Temple and Schur bounds for Ni₂Cu₂ as an open chain of 4

Sites 1, 4 are Ni²⁺ (s = 1); sites 2, 3 are Cu²⁺ (s = 1/2). H = Σ J Sᵢ·Sⱼ over 3 bonds (model values, cm⁻¹):
J = 24 on 3–4
J = 20 on 1–2
J = 11 on 2–3
Bound E(S), the lowest energy of total spin S, and find the ground state's spin.

Bounds are rounded outwards (lower ones down, upper ones up), and the squared elements w and the terms of Schur's sum are rounded up. Errors and differences come from the printed numbers.

With S(…) summing spins, H is H₀ = 20 S₁·S₂ + 24 S₃·S₄ plus V = 11 S₂·S₃. If S(1,2) and S(3,4) have spins a and b, H₀ has Kambe's levels ε = 10 a(a+1) + 12 b(b+1) − 60.5. Also 11 S₂·S₃ ≥ −11×(1/2)×(1/2 + 1) = −8.25.

By Weyl, a sector's nth level is at least its nth ε − 8.25; ρ is this bound for n = 2. Its first Kambe state has ⟨H⟩ = η ≥ E, where each bond of V adds J × projection factors × the dot product of the groups it joins. V's squared elements w to other states follow from 6j symbols, and only nonzero ones are listed. Temple gives E ≥ η − Σw/(ρ − η) if η < ρ. The Schur complement gives E ≥ L if L < ρ and Σ w/(ε − 8.25 − L) ≤ η − L.

S = 1, 4 multiplets: (a, b) = (1/2, 1/2) at ε = −44, (3/2, 1/2) at −14, (1/2, 3/2) at −8, (3/2, 3/2) at 22.
  η = −44 + 11×(−1/3)×(−1/3)×(1/4) = −1573/36, between −43.6945 and −43.6944, and ρ = −22.25.
  To (3/2, 1/2) at −14: w = 11²×2/81 < 2.988
  To (1/2, 3/2) at −8: w = 11²×2/81 < 2.988
  To (3/2, 3/2) at 22: w = 11²×10/81 < 14.94
  Temple: E ≥ −43.6945 − 20.916/21.4444 ≥ −44.670.
  Schur: L = −44.196 works, as 2.988/21.946 + 2.988/27.946 + 14.94/57.946 ≤ 0.1362 + 0.107 + 0.2579 = 0.5011 ≤ 0.5015.

S = 0, 2 multiplets: (a, b) = (1/2, 1/2) at ε = −44, (3/2, 3/2) at 22.
  η = −44 + 11×(−1/3)×(−1/3)×(−3/4) = −539/12, between −44.9167 and −44.9166, and ρ = 13.75.
  To (3/2, 3/2) at 22: w = 11²×2/9 < 26.89
  Temple: E ≥ −44.9167 − 26.89/58.6666 ≥ −45.376.
  Schur: L = −45.372 works, as 26.89/59.122 ≤ 0.4549 ≤ 0.4553.

Diagonalization certifies −44.1507 ≤ E(1) ≤ −44.1506. Errors from that upper end, relative to η − E ≈ −43.6944 + 44.1506 = 0.4562, with Schur and Ritz keeping the lowest Kambe states exactly:
  Weyl: ≥ −52.25 (1775%)
  Temple: ≥ −44.670 (114%)
  1 state: ≥ −44.196 (10%), ≤ −43.6944 (100%)
  2 states: ≥ −44.185 (7.5%), ≤ −43.789 (79%)
  3 states: ≥ −44.174 (5.1%), ≤ −43.875 (60%)
Second-order perturbation theory, −43.6944 − 2.988/30 − 2.988/36 − 14.94/66 ≈ −44.103, is too high by 10% of η − E.

For other spins Weyl gives E(2) ≥ −22.25 from (3/2, 1/2), E(3) ≥ 13.75 from (3/2, 3/2). So S = 0 is lowest, by between −44.1507 + 44.9166 = 0.7659 and −44.1506 + 45.372 = 1.2214 cm⁻¹.